Moment hierarchy for the spin-1/2 XY model in a field on the sodalite net, h = 1.5

Spins 1/2 with Pauli matrices X, Y, Z sit on the infinite sodalite net (the edges of packed truncated octahedra). Its 3D cell has six sites (A1 to A6), and A5(0,0,−1) is A5 shifted by (0,0,−1) cells. Each cell's twelve bonds are equivalent, with J = 1: A1–A2, A1–A3, A1–A4, A1–A5(0,0,−1), A2–A3(−1,0,0), A2–A5, A2–A6, A3–A4(0,−1,0), A3–A6(0,−1,−1), A4–A5(1,1,0), A4–A6, A5–A6(0,−1,0).
H = Σ J (XᵢXⱼ + YᵢYⱼ) − h Σ Zᵢ counts each bond once, with h = 1.5. Bound the ground-state energy per site, e.

Bounds and proved ranges are rounded outwards (lower ends down, upper ends up). Gaps and percentages come from the printed numbers.

Let t be the mean of ⟨XX + YY⟩ over the bonds and m that of ⟨Z⟩ over the sites. Then e = 2t − 1.5 m. Averaged over spin rotations about z, a bond has ⟨XX⟩ = ⟨YY⟩ = t/2. Squares give a first bound. Products are symmetrized, so that anticommuting strings cancel, and a string outside H is bounded by ±1.
Call A1 site 0 and A2, A3, A4, A5(0,0,−1) sites 1 to 4, with T₁ = X₀X₁+X₀X₂+X₀X₃+X₀X₄+Y₀Y₁+Y₀Y₂+Y₀Y₃+Y₀Y₄ and T₂ = Z₀. For V = −2.33 − 0.33 T₁ + T₂,
  0 ≤ V² = 5.4289 + 1.5378 T₁ − 4.66 T₂ + 0.1089 T₁² − 0.66 T₁T₂ + T₂².
On average T₁ = 4t, T₂ = m, T₁² ≤ 40, T₁T₂ = 0 and T₂² = 1, so 6.1512 t − 4.66 m ≥ −10.7849.
Multiplying by 0.3219 gives e ≥ −3.47166 + R, with the remainder R = 0.01993 t + 0.00006 m (rounded away from zero). Since t ≥ −2 and m ≥ −1, R ≥ −0.03992. So e ≥ −3.5116.

Any state bounds e from above. These repeat a unit along the given cell vectors, perhaps with commuting or disjoint gates on top, so that interval arithmetic can evaluate them on the infinite lattice.
optimized unit | repeated by | e ≤
twelve unentangled spins | (1,1,0) (1,0,1) (0,1,1) | −2.2812
twelve spins with 24 commuting gates exp(−iθSᶻSᶻ), one a bond, in local axes | (1,1,0) (1,0,1) (0,1,1) | −2.3977
one 14-site and one 10-site cluster | (2,2,0) (1,0,1) (0,1,1) | −2.3628
one 12-site cluster joined by three 4-site gates | (1,1,0) (1,0,1) (0,1,1) | −2.4124

The matrix ⟨P†Q⟩ over any list of operators is positive semidefinite in every state. A ground state averaged over symmetries keeps its energy, so entries can be equated under translations and 48 point operations, and many vanish or coincide by spin symmetries and time reversal. Optimizing over the remaining entries, or moments, is a semidefinite program, whose dual certificate is verified in interval arithmetic. The list is centred on A1, with 1 included, and reach is the sum of an operator's sites' distances from the centre, in bonds. For example, with A1, A2, A3, A4 as sites 0 to 3, the matrix's real part includes
P \ Q | X₀ | X₁ | X₂ | iZ₀Y₂ | iZ₀Y₃
X₀ | 1 | (1/2)t | (1/2)t | (1/2)t | (1/2)t
X₁ | (1/2)t | 1 | ⟨X₁X₂⟩ | 0 | 0
X₂ | (1/2)t | ⟨X₁X₂⟩ | 1 | −⟨Z₀Z₂⟩ | 0
iZ₀Y₂ | (1/2)t | 0 | −⟨Z₀Z₂⟩ | 1 | ⟨X₁X₂⟩
iZ₀Y₃ | (1/2)t | 0 | 0 | ⟨X₁X₂⟩ | 1

rung | operators added (how many) | moments | e ≥ | relative gap to −2.4124 | uncertified t, m | seconds
1 | X, Y, Z to reach 1 (15); H's own bond strings to reach 1 (8) | 9 | −2.9381 | 22% | −1.26, 0.28 | <0.1
2 | X, Y, Z to reach 3 (105); H's own bond strings to reach 3 (32) | 103 | −2.9381 | 22% | −1.26, 0.28 | 0.1
3 | other Pauli strings on bonds to reach 1 (28) | 148 | −2.5380 | 5.2% | −1.04, 0.30 | 0.2
4 | products of spins two steps apart to reach 2 (144) | 396 | −2.4848 | 3.0% | −1.02, 0.30 | 0.6
5 | three-spin products to reach 2 (162) | 592 | −2.4774 | 2.7% | −1.01, 0.31 | 2
6 | X, Y, Z to reach 4 (207); H's own bond strings to reach 5 (88); other Pauli strings on bonds to reach 3 (112); three-spin products to reach 3 (486) | 2325 | −2.4549 | 1.8% | −0.99, 0.31 | 22
Three-spin products live on connected triples.

Starting from rung 5's −2.4774, each group of operators is either dropped or extended by one shell, and the extensions' gains were used to choose rung 6:
operators | e ≥ if dropped | next reach (how many) | moments | e ≥ if extended
X, Y, Z | −2.4986 | 4 (207) | 1133 | −2.4652
H's own bond strings | −2.4800 | 5 (88) | 916 | −2.4773
other Pauli strings on bonds | −2.4799 | 3 (112) | 820 | −2.4712
products of spins two steps apart | −2.5091 | 4 (540) | 2394 | −2.4618
three-spin products | −2.4848 | 3 (486) | 1178 | −2.4688
Dropping products of spins two steps apart costs most, 0.0317 or 49% of that rung's gap. Of the extensions that were run, that of products of spins two steps apart gains most, 0.0156 or 24% of that rung's gap. Adding other Pauli strings on bonds gained 0.4001 at first, but only 0.0025 of that is lost by dropping them now.

Rung 6 raises the −3.5116 worked out above to −2.4549, with a separate certificate that isn't printed. So −2.4549 ≤ e ≤ −2.4124, which is 0.1312 to 0.1737 below the unentangled state's −2.2812. Diagonalizing 12 sites with periods (1,1,0) (1,0,1) (0,1,1) gives an uncertified −2.5102, which the lower bound rules out for the infinite lattice. Minimizing and maximizing a mean under rung 5 and e ≤ −2.4124 bounds it too.
symmetry-averaged mean | rung 6, uncertified | best trial state | proved range
t | −0.992 | −0.964 | −1.102 to −0.848
m | 0.313 | 0.323 | 0.139 to 0.477
XX on A1–A6 (2 steps) | 0.441 | not run | 0.345 to 0.528
XX on A1–A5 (2 steps) | 0.424 | not run | 0.331 to 0.492
XX on A1–A6(1,0,0) (3 steps) | −0.415 | not run | −0.527 to −0.255
XX on A1–A5(1,0,0) (3 steps) | −0.415 | not run | −0.507 to −0.281
XX on A1–A2(0,1,0) (4 steps) | 0.413 | not run | not run

At other values of h, rung 5 and a state with commuting gates, its repeating unit and angles chosen afresh for each row, give these bounds, beside the rung's uncertified means:
h | e ≥ | e ≤ | relative gap | t | m | XX on A1–A6
0 | −2.2530 | −2.1581 | 4.4% | −1.13 | 0.00 | 0.48
0.5 | −2.2773 | −2.1844 | 4.3% | −1.11 | 0.10 | 0.48
1 | −2.3517 | −2.2638 | 3.9% | −1.08 | 0.20 | 0.47
2 | −2.6580 | −2.5887 | 2.7% | −0.91 | 0.42 | 0.41
2.5 | −2.8972 | −2.8399 | 2.0% | −0.77 | 0.54 | 0.36
3.5 | −3.5647 | −3.5401 | 0.69% | −0.38 | 0.80 | 0.19